Temple's bound by hand for the lowest Pᵉ level of charges −3, −1, +13 with masses 4, 1, ∞

Particles 1, 2 and 3 have charges −3, −1, +13 and masses 4, 1, ∞, and move in continuous space. With ħ = 1,
H = p₁²/8 + p₂²/2 − 39/r₁ − 13/r₂ + 3/r₁₂,
where r₁ and r₂ are measured from particle 3.
The Pᵉ sector has L = 1 and even parity. It has no s orbitals, so its continuum starts at E∞ = −760.5, the 2p energy of the pair (1, 3). Enclose its lowest level E₁ with a single exponential, relative to the binding energy B = E∞ − E₁.

Bounds are rounded outwards (lower ones down, upper ones up). Gaps and the final percentages come from the printed numbers.

The next level. Removing the positive term 3/r₁₂ lowers the first levels to −781.625 (2p2p), −769.88888… (2p3p) and −765.78125 (2p4p). On 2p2p and 2p3p, r₁₂ has the matrix D ≈ [0.3862, −0.1357; −0.1357, 0.9622], and by Cauchy–Schwarz 1/r₁₂ is at least the operator that is D⁻¹ on them and 0 elsewhere (Bazley's projection). Adding 3D⁻¹ to their energies gives [−773.45200, 1.15265; 1.15265, −766.60847], with eigenvalues −773.641 and −766.420. 2p4p and the higher states stay put, so, rounding down, E₂ ≥ −766.42. With no level in between, (H − E₁)(H + 766.42) ≥ 0, which is Temple's E₁ ≥ ⟨H⟩ − σ²/(−766.42 − ⟨H⟩) for a state with ⟨H⟩ < −766.42 and variance σ².

An uncorrelated function. Take φ = A exp(−78r₁ − 5r₂), with wⱼ = xⱼ + iyⱼ, A = w₁z₂ − z₁w₂ and θᵢ the angle at particle i:
Hφ/φ = −773 − 3/r₂ + 3/r₁₂.
Here ⟨1/r₂⟩ = 2.5 and ⟨1/r₁₂⟩ ≈ 2.48993, so ⟨H⟩ ≈ −773.00000 − 7.50000 + 7.46979 = −773.03021, which rounds up to −773.0302. Also ⟨1/r₁₂²⟩ ≈ 8.23651, ⟨1/r₂²⟩ = 25/3 and ⟨1/(r₂r₁₂)⟩ ≈ 8.24754. The covariances of 1/r₂ and 1/r₁₂ are
[2.0833, 2.0227; 2.0227, 2.0368].
Weighted by the coefficients in Hφ/φ, the diagonal gives 18.750 + 18.331 and the cross terms −36.409, so σ² ≈ 0.672. Subtracting 0.672/6.6102 gives −773.1319 ≤ E₁ ≤ −773.0302.

A correlated function. Take φ = A exp(−78r₁ − 5r₂ + 0.05r₁₂):
Hφ/φ ≈ −773.00156 − 3/r₂ + 2.875/r₁₂ + 0.975 cos θ₁ + 0.25 cos θ₂.
Here ⟨1/r₂⟩ ≈ 2.47510, ⟨1/r₁₂⟩ ≈ 2.46513, ⟨cos θ₁⟩ ≈ 0.0638494 and ⟨cos θ₂⟩ ≈ 0.996051, so ⟨H⟩ ≈ −773.00156 − 7.42530 + 7.08725 + 0.06225 + 0.24901 = −773.02835, which rounds up to −773.0283. The covariances of 1/r₂, 1/r₁₂, cos θ₁ and cos θ₂ are
[2.0423, 1.9835, 0.050859, −0.0088743; 1.9835, 1.9966, −5.5766e-4, −0.0086994; 0.050859, −5.5766e-4, 0.19940, −2.2306e-4; −0.0088743, −0.0086994, −2.2306e-4, 1.0779e-4].
Weighted by the coefficients in Hφ/φ, the diagonal gives 18.381 + 16.503 + 0.190 + 0.000007 and the cross terms −34.515, so σ² ≈ 0.559. Subtracting 0.559/6.6083 gives −773.1129 ≤ E₁ ≤ −773.0283.

For scale, a separate calculation with 111 Hylleraas terms gives −773.0312461 ≤ E₁ ≤ −773.0312405, whose upper end gives B ≈ 12.5. These are several choices of exp(−αr₁ − βr₂ + γr₁₂), some tuned on a coarse grid:
choice | α, β, γ | E₁ ≤ | σ² | E₁ ≥ | gap/B
hydrogenic | 78, 6.5, 0 | −771.9405 | 30.54 | −777.48 | 0.44
tuned for ⟨H⟩ at γ = 0 | 78, 5, 0 | −773.0302 | 0.672 | −773.1319 | 0.0081
tuned for Temple at γ = 0 | 78, 5, 0 | −773.0302 | 0.672 | −773.1319 | 0.0081
tuned for ⟨H⟩ | 78, 5, 0 | −773.0302 | 0.672 | −773.1319 | 0.0081
tuned for Temple | 78, 5, 0.05 | −773.0283 | 0.559 | −773.1129 | 0.0068
exact cusps | 78, 6.5, 1.2 | −772.8190 | 109 | −789.9 | 1.4

One more term, ψ = (1 + t f) A exp(−78r₁ − 5r₂ + 0.05r₁₂), with t chosen for the lower bound:
f | t | E₁ ≤ | σ² | E₁ ≥ | gap/B
r₁₂² | −0.021 | −773.02949 | 0.508 | −773.1064 | 0.0062
r₁r₂ cos θ₃ | 0.043 | −773.02839 | 0.514 | −773.1062 | 0.0062
r₂ | −0.073 | −773.0306 | 0.517 | −773.1089 | 0.0063
The table leaves out f = r₁₂, (r₁ − r₂)², r₁r₂, r₁, r₂² and (r₁₂ − r₂), each of which removes under 3% of the lower bound's error. For f = r₁r₂ cos θ₃, in Lehmann's form, E₁ ≥ −766.42 + ‖(H + 766.42)ψ‖²/⟨ψ|H + 766.42|ψ⟩ ≈ −766.42 − (44.229 − 2.0343t + 23.406t²)/(6.6084 + 0.0026527t − 0.038387t²), which at t = 0.043 is at least −773.1062.

Measured from −773.0312405, that function's upper bound is 0.023% of B higher and its lower bound 0.60% lower, against 69% without repulsion. Bazley's small matrix itself gives E₁ ≥ −773.65, which is 5.0% lower.